The transverse-field Ising model on an 11-site fragment of the triangular lattice, at Γ = 1

With Pauli matrices on 11 sites, H = C − Γ Σ Xᵢ and C = Σ J ZᵢZⱼ over 17 bonds:
J = 1 on the path 3–4–…–7, 1–2, 1–4, 1–5, 2–5, 2–6, 3–8, 3–9, 4–9, 6–10, 7–10, 7–11, 8–9, 10–11
Bound the lowest energy E₀.

Bounds are rounded outwards (lower ones down, upper ones up), and the values g(b) are rounded down before they are summed. Errors come from the printed bounds.

C is least, −9, in 8 configurations, such as {2,4,7,8,10} down, which frustrates 1–5, 3–9, 5–6, 7–10. So −9 − 11×1 = −20 ≤ E₀ ≤ −11, the energy with every X = 1. Give each site half of its bonds' energy, of size at most ½Σ|J|. Xᵢ anticommutes with that, so E₀ ≥ −2×√(1² + 1²) − 6×√(1² + 1.5²) − 3×√(1² + 2²) ≥ −20.354. That ignores frustration. Sharing out only 0.4C, and bounding the rest by C's minimum, E₀ ≥ −0.6×9 − 2×√(1² + 0.4²) − 6×√(1² + 0.6²) − 3×√(1² + 0.8²) ≥ −18.394.

No off-diagonal element is positive, so E₀ ≥ min Hψ/ψ over configurations, for any ψ > 0 (Barta). Take ψ = r^(C/2) with r = 0.71. If flipping site i raises C by 2bᵢ, then Hψ/ψ = Σ g(bᵢ) with g(b) = −b/2 − 0.71ᵇ, which is at least −2.255 at b = 4, −1.858 at 3, −1.505 at 2, −1.21 at 1, −1 at 0, −0.909 at −1, −0.984 at −2, −1.294 at −3, −1.936 at −4. The worst configuration at each value of C:
C | configurations | down spins of the worst | Hψ/ψ
−9 | 8 | {2,4,7,8,10} | g(4) + g(3) + 3g(2) + 5g(1) + g(0) ≥ −15.678
−7 | 74 | {1,2,3,5,7,9,10} | 2g(4) + 2g(2) + 4g(1) + g(0) + 2g(−1) ≥ −15.178
−5 | 248 | {1,3,6,9} | g(4) + g(3) + 2g(2) + 3g(1) + g(0) + 2g(−1) + g(−2) ≥ −14.555
−3 | 396 | {4,7,8,10} | g(4) + 2g(2) + 4g(1) + g(0) + g(−1) + g(−2) + g(−3) ≥ −14.292
−1 | 400 | {2,4,8} | g(4) + g(3) + g(2) + 3g(1) + g(0) + 2g(−2) + 2g(−3) ≥ −14.804
1 | 334 | {1…5,7,9,10} | g(4) + 2g(2) + 2g(1) + 3g(−1) + g(−2) + g(−3) + g(−4) ≥ −14.626
3 | 240 | {1,3,9} | g(3) + 2g(2) + 2g(1) + g(−1) + 2g(−2) + 2g(−3) + g(−4) ≥ −14.689
5 | 168 | {4,8} | g(4) + g(2) + 2g(1) + g(−1) + 2g(−2) + 3g(−3) + g(−4) ≥ −14.875
7 | 104 | {7,8} | g(3) + g(2) + g(0) + 3g(−1) + g(−2) + 2g(−3) + 2g(−4) ≥ −14.534
9 | 38 | {1…7,9,10} | 2g(2) + 4g(−1) + 2g(−3) + 3g(−4) ≥ −15.042
11 | 24 | {3} | g(3) + g(0) + g(−1) + 2g(−2) + 4g(−3) + 2g(−4) ≥ −14.783
13 | 12 | {8} | g(2) + 2g(−1) + g(−2) + 4g(−3) + 3g(−4) ≥ −15.291
17 | 2 | {} | 2g(−2) + 6g(−3) + 3g(−4) ≥ −15.54
So Barta's bound is E₀ ≥ −15.678.

The eigenvector certifies −13.94274 ≤ E₀ ≤ −13.94273. It has mean X ≈ 0.79, and weight ≈ 0.15 on the 8 minima of C. Optimized Barta and Rayleigh bounds, with sizes counted after symmetry, and errors from that upper end relative to the 2.94273 that it gains below −11:
  log ψ ∝ C (1 parameter): −15.664 (58%) and −13.758 (6.3%)
  a weight per bond (7 parameters): −14.849 (31%) and −13.832 (3.8%)
  + ZᵢZⱼ at distance 2 (12 parameters): −14.243 (10%) and −13.926 (0.57%)
  + all ZᵢZⱼ (21 parameters): −14.147 (6.9%) and −13.9371 (0.19%)
  + any function of each bᵢ (27 parameters, 0.1 s): −14.035 (3.1%) and −13.9409 (0.062%)
Minimizing ⟨H⟩ subject only to ⟨O†O⟩ ≥ 0 needs no enumeration. It gives −14.364 (14%; 68 moments) with O spanned by 1 and single Paulis, −14.363 (14%; 146 moments) with bond ZZ too and −13.961 (0.62%; 840 moments, 0.5 s) with all bond strings.

The two simple lower bounds at other fields, each retuned, with wC shared out among the sites and the rest bounded by C's minimum:
Γ | w | anticommutation ≥ | r | Barta ≥ | E₀ ≤
0.25 | 0.1 | −11.35 | 0.494 | −10.10 | −9.47
3 | 1 | −37.27 | 0.8632 | −35.25 | −34.19
10 | 1 | −111.37 | 0.9529 | −110.79 | −110.40